Sharing the kinetic energy among the terms of the potential 2r^(3/2) + 0.5r⁴ + r⁶

In the continuum in three dimensions, H = −∇² + V(r) (ħ = 1, mass ½), with V(r) = 2r^(3/2) + 0.5r⁴ + r⁶. Bound the lowest level E for ℓ = 0, ℓ = 4 and ℓ = 6 by splitting H into three one-term problems. Errors, in brackets, are relative to the kinetic energy.

Bounds are rounded outwards (lower ones down, upper ones up), and the scaled levels ε are rounded down. Errors come from the printed numbers.

Give each term a share x of T = −∇². The lowest level of a sum is at least the sum of the lowest levels, which by scaling are 2^(4/7) x^(3/7) ε for 2r^(3/2), 0.5^(1/3) x^(2/3) ε for 0.5r⁴ and x^(3/4) ε for r⁶. Each ε is the level for coefficients of unit size. It depends on λ, where the centrifugal term is (λ² − ¼)/r². Validated node counts bound ε from below. The best shares make ⟨T⟩ equal in the pieces' own ground states. Next, λ²/r² can have its own shares y, so that a piece's kinetic part is proportional to x(−d²/dr² − 1/(4r²)) + yλ²/r², and its own λ is λ√(y/x). The best y make the pieces agree on ⟨1/r²⟩ too. Moments are uncertified, as is a piece's slack, which is its energy in the true state minus its lowest level. Errors are measured from the middle of the true level's interval.

For ℓ = 0, λ = 0.5, and the true level has 6.0713 < E < 6.0714, ⟨T⟩ ≈ 3.74 and ⟨1/r²⟩ ≈ 4.52. With ε = 2.70809, 3.79967 and 4.33859, equal shares give 2.513 + 1.450 + 1.903, or E ≥ 5.86 (5.7%), and ⟨T⟩ ≈ 3.23, 2.90 and 4.28. Shares 0.26, 0.157 and 0.583 give 2.2592 + 0.8777 + 2.8947, or E ≥ 6.031 (1.1%), with ⟨T⟩ ≈ 3.72, 3.73 and 3.72, and ⟨1/r²⟩ ≈ 5.15, 4.50 and 4.23. With both kinds of share:
term | x | y | own λ | ε | level | ⟨1/r²⟩ | share of slack
2r^(3/2) | 0.23 | 0.335 | 0.60343 | 2.87323 | 2.2743 | 4.53 | 73%
0.5r⁴ | 0.16 | 0.155 | 0.49213 | 3.77561 | 0.8832 | 4.53 | 2%
r⁶ | 0.61 | 0.51 | 0.45718 | 4.18109 | 2.8859 | 4.53 | 25%
This sums to E ≥ 6.043 (0.76%), so y removes 30% of the error. The radial function exp(−½(r/b)²) has ⟨H⟩ ≈ 1.5/b² + 2.55691b^(3/2) + 1.875b⁴ + 13.125b⁶. At b = 0.624 that is 3.852 + 1.260 + 0.284 + 0.775, so E ≤ 6.18 (2.9%). The radial function exp(−½(r/b)^2.4) has ⟨H⟩ ≈ 1.99517/b² + 2.1038b^(3/2) + 1.02302b⁴ + 4.87972b⁶. At b = 0.729 that is 3.7543 + 1.3095 + 0.2889 + 0.7324, so E ≤ 6.086 (0.39%).

For ℓ = 4, λ = 4.5, and the true level has 29.24308 < E < 29.24309, ⟨T⟩ ≈ 20.1 and ⟨1/r²⟩ ≈ 0.770. With ε = 8.45069, 19.3012 and 25.0415, equal shares give 7.84 + 7.36 + 10.99, or E ≥ 26.1 (16%), and ⟨T⟩ ≈ 10.1, 14.7 and 24.7. Shares 0.1, 0.132 and 0.768 give 4.6810 + 3.9715 + 20.5438, or E ≥ 29.196 (0.23%), with ⟨T⟩ ≈ 20.1, 20.1 and 20.1, and ⟨1/r²⟩ ≈ 0.820, 0.782 and 0.761. With both kinds of share:
term | x | y | own λ | ε | level | ⟨1/r²⟩
2r^(3/2) | 0.059 | 0.113 | 6.2277 | 10.705 | 4.72962 | 0.770
0.5r⁴ | 0.12 | 0.136 | 4.7906 | 20.6238 | 3.98241 | 0.771
r⁶ | 0.821 | 0.751 | 4.3039 | 23.7937 | 20.52198 | 0.770
This sums to E ≥ 29.2340 (0.045%), so y removes 81% of the error. The radial function r⁴ exp(−½(r/b)^2.7) has ⟨H⟩ ≈ 11.0976/b² + 4.23512b^(3/2) + 4.34445b⁴ + 30.4246b⁶. At b = 0.743 that is 20.1026 + 2.7124 + 1.3240 + 5.1187, so E ≤ 29.258 (0.074%).

For ℓ = 6, λ = 6.5, and the true level has 44.07738 < E < 44.07739, ⟨T⟩ ≈ 30.8 and ⟨1/r²⟩ ≈ 0.607. With ε = 11.0528, 28.8151 and 38.8958, equal shares give 10.26 + 11.00 + 17.06, or E ≥ 38.3 (19%), and ⟨T⟩ ≈ 13.2, 22.0 and 38.4. Shares 0.0755, 0.121 and 0.8035 give 5.4276 + 5.5950 + 33.0097, or E ≥ 44.032 (0.15%), with ⟨T⟩ ≈ 30.8, 30.8 and 30.8, and ⟨1/r²⟩ ≈ 0.637, 0.615 and 0.602. With both kinds of share:
term | x | y | own λ | ε | level | ⟨1/r²⟩
2r^(3/2) | 0.042 | 0.0831 | 9.1430 | 14.3438 | 5.47829 | 0.607
0.5r⁴ | 0.1 | 0.124 | 7.2381 | 32.5516 | 5.56625 | 0.607
r⁶ | 0.858 | 0.7929 | 6.2485 | 37.0461 | 33.02615 | 0.607
This sums to E ≥ 44.0706 (0.022%), so y removes 85% of the error. The radial function r⁶ exp(−½(r/b)^2.7) has ⟨H⟩ ≈ 16.2433/b² + 5.07179b^(3/2) + 6.73923b⁴ + 56.4263b⁶. At b = 0.726 that is 30.8178 + 3.1374 + 1.8722 + 8.2623, so E ≤ 44.090 (0.041%).